Exactly solvable pieces for the SU(3) Heisenberg model on the bilayer square lattice, J = (1, 1/4)

SU(3) spins, each with three colours, sit on the infinite bilayer square lattice. Its 2D cell has two sites (A1, A2), and A1(1,0) is A1 shifted by (1,0) cells. Each cell's five bonds form two symmetry classes:
class 1, J₁ = 1: A1–A1(1,0), A1–A1(0,1), A2–A2(1,0), A2–A2(0,1) (in a layer, making separate nets)
class 2, J₂ = 1/4: A1–A2 (rungs, making dimers)
H = Σ J Pᵢⱼ counts each bond once, and Pᵢⱼ swaps two sites' colours. Bound the ground-state energy per site, e.

Decimal bounds are rounded outwards (lower ones down, upper ones up). Gaps and percentages come from the printed numbers.

Let pₖ be the mean of ⟨P⟩ over class k. The classes have 2 and 1/2 bonds per site, so e = 2p₁ + (1/8)p₂. An operator inequality on a small piece, averaged over its symmetry copies, constrains p₁ and p₂ in any state. Minimizing e under such constraints gives a lower bound. A piece's sites are numbered as listed. The sum C of all swaps within a set equals Σ (column − row) over the boxes of its Young diagram, which has at most three rows, and subsets' diagrams combine by the Littlewood–Richardson rule. Diagrams are given by row lengths, in the order of the C terms.

Single bonds allow −1 ≤ p₁, p₂ ≤ 1, so e ≥ −17/8, with the optimum p = (−1, −1).

Stars.
(a) On the four-arm star {A1, A1(1,0), A1(−1,0), A1(0,1), A1(0,−1)}, P₁₂+P₁₃+P₁₄+P₁₅ = C(1…5) − C(2…5) has minimum −2, at [2,2,1] [2,2] (C = −2, 0) and [3,1,1] [3,1] (C = 0, 2), and next −1, at [4,1] [4] (C = 5, 6). Its four bonds of class 1 give 4p₁ ≥ −2, which the last optimum's −4 violates.
(b) On the five-arm star {A1, A2, A1(1,0), A1(−1,0), A1(0,1), A1(0,−1)}, P₁₂+P₁₃+P₁₄+P₁₅+P₁₆ = C(1…6) − C(2…6) has minimum −2, at [3,2,1] [3,2] (C = 0, 2) and [4,1,1] [4,1] (C = 3, 5), and next −1, for example at [2³] [2,2,1] (C = −3, −2). Its bonds 1–3, 1–4, 1–5, 1–6 (class 1) and 1–2 (class 2) give 4p₁ + p₂ ≥ −2, which the last optimum's −5 violates.
By (a) and (b), e = (3/8)(4p₁) + (1/8)(4p₁ + p₂) ≥ −3/4 − 1/4 = −1, now at p = (−1/2, 0).

Complete multipartite pieces.
(c) On the square {A1, A2(1,0), A2, A1(1,0)} (opposite corners first), P₁₃+P₁₄+P₂₃+P₂₄ = C(1…4) − C(3,4) − C(1,2) has minimum −2, at [2,1,1] [2] [1,1] (C = −2, 1, −1) and [2,2] [2] [2] (C = 0, 1, 1), up to swapping like groups of sites, and next 0, for example at [2,1,1] [1,1] [1,1] (C = −2, −1, −1). Its bonds 1–4, 2–3 (class 1) and 1–3, 2–4 (class 2) give 2p₁ + 2p₂ ≥ −2, which the last optimum's −1 satisfies.
They gain nothing, as p = (−1/2, 0) still satisfies both inequalities kept for these pieces. The other is 4p₁ ≥ −2, from equal weights on the square {A1, A1(1,1), A1(1,0), A1(0,1)} (opposite corners first).

Trial states give upper bounds.
A group of n sites, antisymmetrized in n colours, has P = −1 inside. Between groups of n and m sites with s colours in common, ⟨P⟩ = s/(nm).
Colour {A1, A1(1,0)} with 1,2, {A2} with 3, {A1(0,1)} with 3 and {A2(0,1), A2(−1,1)} with 1,2, and repeat by (1,1) and (1,−2). Then p₁ = (2 × (−1) + 8 × 0 + 2 × 1/2)/12 = −1/12 and p₂ = (2 × 0 + 1/2)/3 = 1/6, so e ≤ −7/48 < −0.1458.
Colour {A1, A1(1,0), A1(−1,0)} with 1,2,3 and {A2, A2(−1,0), A2(0,−1)} with 1,2,3, and repeat by (1,1) and (1,−2). Then p₁ = (4 × (−1) + 8 × 1/3)/12 = −1/9 and p₂ = 1/3, so e ≤ −13/72 < −0.1805.
Random colours have e = 17/24, and the second state gains 8/9 on that.

Each row keeps the pieces above it, except in the last column. Gaps run from the exact fractions above to the −13/72 of the second state, relative to that gain.
pieces added | inequalities kept for these pieces (the strongest for each left side) | e ≥ | gap | e ≥ from these and single bonds
single bonds | 4 | −2.1250 | 219% | −2.1250
stars | 5 | −1.0000 | 92% | −1.0000
complete multipartite pieces | 2 | −1.0000 | 92% | −1.0625
The last column also rests on:
  for complete multipartite pieces, e = (1/16)(2p₁ + 2p₂) + (15/32)(4p₁) ≥ −1/8 − 15/16 = −17/16
Of the inequalities kept in all rows together, three aren't printed above, as no bound in the table needs them.

So −1.0000 ≤ e ≤ −0.1805. The second state leaves slack 14/9 in (a) and 17/9 in (b). Multiplied by 3/8 and 1/8, that is 71% and 29% of the gap of 59/72. With e ≤ −13/72, single bonds and the lettered inequalities force −0.500 ≤ p₁ ≤ −0.029; p₂ ≥ −0.971. Separable pairs have p₁ ≥ 0, so there are entangled bonds in class 1.

Varying J₂ alone needs no new inequality. The bound is then a broken line:
J₂ | optimal p | e ≥
0 to 1 | (−1/2, 0) | −1
1 to 2 | (−1/3, −2/3) | −2/3 − (1/3)J₂